Quantum Max Cut on a graph with 6 vertices and 10 edges, with weights

On 6 qubits, hᵢⱼ = (1 − SWAPᵢⱼ)/2 projects on a singlet. Bound the top eigenvalue λ of Σ w hᵢⱼ over the 10 edges:
w = 3 on 3–6, 5–6
w = 2 on 1–6, 2–3, 2–5, 3–4, 4–5
w = 1 on 1–2, 2–6, 4–6

Bounds are rounded outwards (lower ones down, upper ones up). Percentages come from the printed bounds, and the share of λ that the matching achieves is rounded down.

Any state's score bounds λ from below. A maximum cut, {1,3,5} | {2,4,6}, misses 2–6, 4–6, and scores 17/2 as a product state. Singlets on the matching 1–2, 3–4, 5–6 leave 1/4 on the other edges, and score 6 + 13/4 = 9.25.

From above, a star of d edges has Σh ≤ (d+1)/2, so the positive parts of 2⟨h⟩ − 1 form a fractional matching. Its dual, yᵢ + yⱼ ≥ w with y = 2 on {6} and 1 on {2,3,4,5} (0 elsewhere), gives λ ≤ (19 + 6)/2 = 12.5.

Squares of Hermitian operators are nonnegative, and expand by h² = h and {hᵢⱼ, hᵢₖ} = (hᵢⱼ + hᵢₖ − hⱼₖ)/2. Images are under (3 5).
  (2 − (h₂₃ + h₃₄ + h₃₆))² = 4 − 2(h₂₃ + h₃₄ + h₃₆) − 0.5(h₂₄ + h₂₆ + h₄₆), weight 6, 2 images
  (2 − (h₁₆ + h₃₆ + h₅₆))² = 4 − 2(h₁₆ + h₃₆ + h₅₆) − 0.5(h₁₃ + h₁₅ + h₃₅), weight 3
  (3 − 2(h₁₂ + h₁₆ + h₂₆))² = 9 − 6(h₁₂ + h₁₆ + h₂₆), weight 1
The weighted sum is ≥ 0, with constant 2×6×4 + 3×4 + 9 = 69. Dropping non-edges, each coefficient of −h should reach 6w:
  1–2: 6
  1–6: 3×2 + 6 = 12
  2–3, 2–5: 6×2 = 12
  2–6: 2×6×0.5 + 6 = 12
  3–4, 4–5: 6×2 = 12
  3–6, 5–6: 6×2 + 3×2 = 18
  4–6: 2×6×0.5 = 6
So λ ≤ 69/6 = 11.5.

Diagonalization certifies 11.38600 ≤ λ ≤ 11.38601. Measured from the lower end, the stars are 9.8% off and these squares 1.0%. At level k of a hierarchy, a semidefinite program finds the best sum of squares of degree-k polynomials in Paulis or swaps:
  Pauli level 1 (11 moments): λ ≤ 16.0001, 41% off
  swap level 1 (38 moments): λ ≤ 11.38612, 0.0011% off
  Pauli level 2 (38 moments): λ ≤ 11.38601, <0.001% off
  swap level 2 (47 moments, 0.1 s): λ ≤ 11.38601, <0.001% off

Total spin 3 scores 0. For each lower total spin S, the top eigenvalue, and its bound from swap level 1 with ⟨hS²⟩ = S(S+1)⟨h⟩ imposed:
  S = 2, irrep [5,1], dimension 6 − 1 = 5: x/2 ≈ 6.745, where x³ − 28x² + 246x − 678 = 0; bound 6.745
  S = 1, irrep [4,2], dimension 15 − 6 = 9: 10.178; bound 10.183
  S = 0, irrep [3,3], dimension 20 − 15 = 5: x/2 ≈ 11.386, where x² − 37x + 324 = 0; bound 11.387
Only S = 0 has a bound reaching λ.

By the printed squares alone, the matching achieves 9.25/11.5 ≥ 80.4% of λ.